Bound states of a waveguide link with two leads

← A · B →
· C D E ·
F G H I J
· K · L ·

A to L are unit squares. Each arrow continues its row or column to infinity. With hard walls, bound the eigenvalues λₙ of −∇² below the continuum.

Bounds are rounded outwards (lower ones down, upper ones up). Gaps and binding energies come from the printed numbers.

The leads are 1 wide, so the continuum's edge is π² = 9.869604. Cutting off the leads and separating these pieces, with Neumann conditions on all sides that aren't entirely wall, can only lower any level that lies below the edge:

piece | size | hard on | levels/π²
ACG, BEI | 1×3 | top | 0 + (1/6)² = 1/36; 0 + (1/2)² = 1/4; 0 + (5/6)² = 25/36; too high: 1 + (1/6)² = 37/36
DH | 1×2 | bottom, top | 0 + (1/2)² = 1/4; too high: 0 + 1 = 1
F | 1×1 | left, bottom, top | too high: (1/2)² + 1 = 5/4
J | 1×1 | right, bottom, top | too high: (1/2)² + 1 = 5/4
K, L | 1×1 | left, right, bottom | too high: 1 + (1/2)² = 5/4

With seven values below 1, at most seven levels lie there. Hard walls around CDEGHI (3×2, with 13/36 and 25/36) prove at least two.

Cut each lead off. A hard wall at the cut raises the levels. A Robin wall with the coefficient κ = √(t − ε), where t is that lead's threshold, can only lower any level that lies below the energy ε. With ε at the edge, finite elements (Lehmann–Goerisch from below, Ritz from above) bracket the count:

lead kept, in widths | Robin levels ≥ | hard levels ≤ | count | time
0 | 3.071, 5.264, 7.643, 7.940, 8.548, 10.61 | 3.089, 5.334, 8.072, 9.262, 9.870 | 4 to 5 | 0.5 s
1/2 | 3.080, 5.304, 7.927, 8.462, 8.861, 10.47 | 3.082, 5.311, 8.001, 8.832, 9.328, 11.56 | 5 | 0.4 s
3/2 | 3.081, 5.307, 7.964, 8.608, 9.006, 10.22 | 3.082, 5.308, 7.971, 8.650, 9.078, 10.76 | 5 | 0.5 s

Putting ε at each level gives the lower bounds below, and trial tails that decay at the rate κ give the upper ones. Binding is the edge minus the upper bound.

n | κ | lower | upper | binding/edge | gap/binding
1 | 2.605 | 3.08111 | 3.08114 | 68.8% | 0.00044%
2 | 2.135 | 5.30770 | 5.30777 | 46.2% | 0.0015%
3 | 1.378 | 7.96764 | 7.96778 | 19.3% | 0.0074%
4 | 1.113 | 8.62874 | 8.62896 | 12.6% | 0.018%
5 | 0.9106 | 9.03996 | 9.04018 | 8.40% | 0.027%

So exactly five levels lie below the edge. The maps give the trial probabilities in percent (uncertified), with the sign of ψ, or ± where both signs matter.

n = 1, with under 1% in the leads (rounding makes the sum 97%):
 · <1  · <1  ·
 · 10 25 10  ·
<1 13 26 13 <1
 · <1  · <1  ·

n = 2, with under 1% in the leads:
  ·  +1   ·  −1   ·
  · +15  ±5 −15   ·
 +2 +25  ±7 −25  −2
  ·  +1   ·  −1   ·

n = 3, with 2% in the leads (rounding makes the sum 99%):
  ·  −4   ·  −4   ·
  ·  −7 −16  −7   ·
 +3 +21  ±3 +21  +3
  ·  +4   ·  +4   ·

n = 4, with 11% in the leads (rounding makes the sum 99%):
  · +15   · −15   ·
  · +14  ±3 −14   ·
 −2  −9  ±1  +9  +2
  ·  −2   ·  +2   ·

n = 5, with 16% in the leads (rounding makes the sum 101%):
  · +15   · +15   ·
  ·  +9  −6  +9   ·
 +2  +6 −13  +6  +2
  ·  +1   ·  +1   ·